Rydberg blockade on a 14-site patch of the triangular lattice, at detuning Δ = 1

14 atoms sit on a triangular grid of spacing 1 (dots are empty):
 .   1   2   3
   4   5   6   7
 8   9  10  11
   .  12  13   .
 .   .  14   .
A radius of 1.3 blockades 28 pairs. No such pair may be doubly excited. In units of half the Rabi frequency, H = −Σ σˣᵢ − Δk on the allowed configurations, where k counts excited atoms and Δ = 1. Bound the lowest energy E₀.

Bounds, including those on Hψ/ψ, ⟨k⟩ and the cliques' levels, are rounded outwards (lower ones down, upper ones up). Widths come from the printed bounds.

Keeping the blockade only inside the cliques {1,2,5}, {3,6,7}, {4,8,9}, {10,11,13}, {12,14} enlarges the space, which can only lower the energy. Each clique is then a superatom whose drive grows as √size, with lowest level −(1 + √(1 + 4×3))/2 > −2.303 and −(1 + √(1 + 4×2))/2 = −2, so E₀ ≥ −4×2.303 − 2 = −11.212.

Off-diagonal elements are ≤ 0, so E₀ ≥ min Hψ/ψ for any ψ > 0 (Barta). The N(k) configurations with k excitations leave at most F(k) atoms free to be excited. Take ψ = 0.8ᵏ. Then Hψ/ψ (last column) is lowest for an excited set that leaves the most free:
k | N | such a set | its free atoms | F | −k/0.8 − k − 0.8F ≥
0 | 1 | {} | {1…14} | 14 | −11.2
1 | 14 | {8} | {1,2,3,5,6,7,10…14} | 11 | −11.05
2 | 63 | {1,8} | {3,6,7,10…14} | 8 | −10.9
3 | 109 | {1,3,8} | {10…14} | 5 | −10.75
4 | 65 | {1,3,8,11} | {12,14} | 2 | −10.6
5 | 9 | {1,3,8,10,14} | {} | 0 | −11.25
So this ψ gives E₀ ≥ −11.25. From above, ψ = 0.8ᵏ weights the rows by N×0.64ᵏ ≈ 1, 8.96, 25.8, 28.6, 10.9, 0.966. The unrounded weights give ⟨k⟩ ≥ 2.555, so E₀ ≤ −(1 + 2/0.8)⟨k⟩ ≤ −8.94.

Now let ψ be any function of k. Barta gives E₀ ≥ −10.81 if every ratio r(k) = ψ(k+1)/ψ(k) has F(k)r(k) ≤ 10.81 − k − k/r(k−1). Rounding each down:
  r(0) = 10.81/14 → 0.772
  r(1) = (10.81 − 1 − 1/0.772)/11 → 0.774
  r(2) = (10.81 − 2 − 2/0.774)/8 → 0.778
  r(3) = (10.81 − 3 − 3/0.778)/5 → 0.79
  r(4) = (10.81 − 4 − 4/0.79)/2 → 0.873
and finally 10.81 − 5 − 5/0.873 ≈ 0.083 ≥ 0. This is a tridiagonal eigenproblem with squared off-diagonals (k+1)F(k) = 14, 22, 24, 20, 10. Rayleigh's upper bound replaces F(k) by its mean (k+1)N(k+1)/N(k), giving 14, 2²×63/14 ≈ 18.0, 3²×109/63 ≈ 15.6, 4²×65/109 ≈ 9.54, 5²×9/65 ≈ 3.46.

Or each excited atom brings its own factor:
atoms | neighbours | factor | true occupation ≈
8 | 8: {4,9} | 0.83 | 0.54
14 | 14: {12,13} | 0.98 | 0.48
1 | 1: {2,4,5} | 0.77 | 0.39
3 | 3: {2,6,7} | 0.93 | 0.41
7 | 7: {3,6,11} | 0.84 | 0.17
2 | 2: {1,3,5,6} | 0.8 | 0.10
4 | 4: {1,5,8,9} | 0.8 | 0.05
11 | 11: {6,7,10,13} | 0.93 | 0.33
12 | 12: {9,10,13,14} | 0.79 | 0.13
13 | 13: {10,11,12,14} | 0.48 | 0.04
9 | 9: {4,5,8,10,12} | 0.69 | 0.07
5 | 5: {1,2,4,6,9,10} | 0.77 | 0.11
6 | 6: {2,3,5,7,10,11} | 0.48 | 0.02
10 | 10: {5,6,9,11,12,13} | 0.84 | 0.18
Of the 261 configurations, none is worse than the first of these three:
  none excited, all free: −2×0.77 − 2×0.8 − 2×0.93 − 2×0.48 − 2×0.84 − 0.83 − 0.69 − 0.79 − 0.98 ≥ −10.930
  {3,5,8,11,12} excited, none free: −5 − 2/0.93 − 1/0.77 − 1/0.83 − 1/0.79 ≥ −10.920
  {1,3,8,11,12} excited, none free: −5 − 1/0.77 − 2/0.93 − 1/0.83 − 1/0.79 ≥ −10.920
So E₀ ≥ −10.930, against −11.25 with one factor.

Barta's and Rayleigh's bounds, each optimized separately, with parameters counted after symmetry and widths relative to the 4.4145 that driving provably gains below −5:
  ψ(k), from the two tridiagonal eigenvalues (5 parameters): [−10.8012, −9.0030], 41%
  a factor per excited atom (14 parameters): [−10.9184, −9.3423], 36%
  × a function of k (18 parameters): [−10.2537, −9.3560], 20%
  × a factor per free atom (30 parameters): [−9.6644, −9.4068], 5.8%
  × pair factors at distance 2 in the blockade graph (56 parameters, 0.3 s): [−9.5473, −9.4103], 3.1%
  eigenvector (all 261 configurations): [−9.4146, −9.4145]

Eigenvectors also give E₀ ≥ −8.6976 at Δ = 0.75 and −10.203 at 1.25. By concavity in Δ, the ground state's ⟨k⟩ lies between 4(9.4145 − 8.6976) = 2.8676 and 4(10.203 − 9.4145) = 3.154.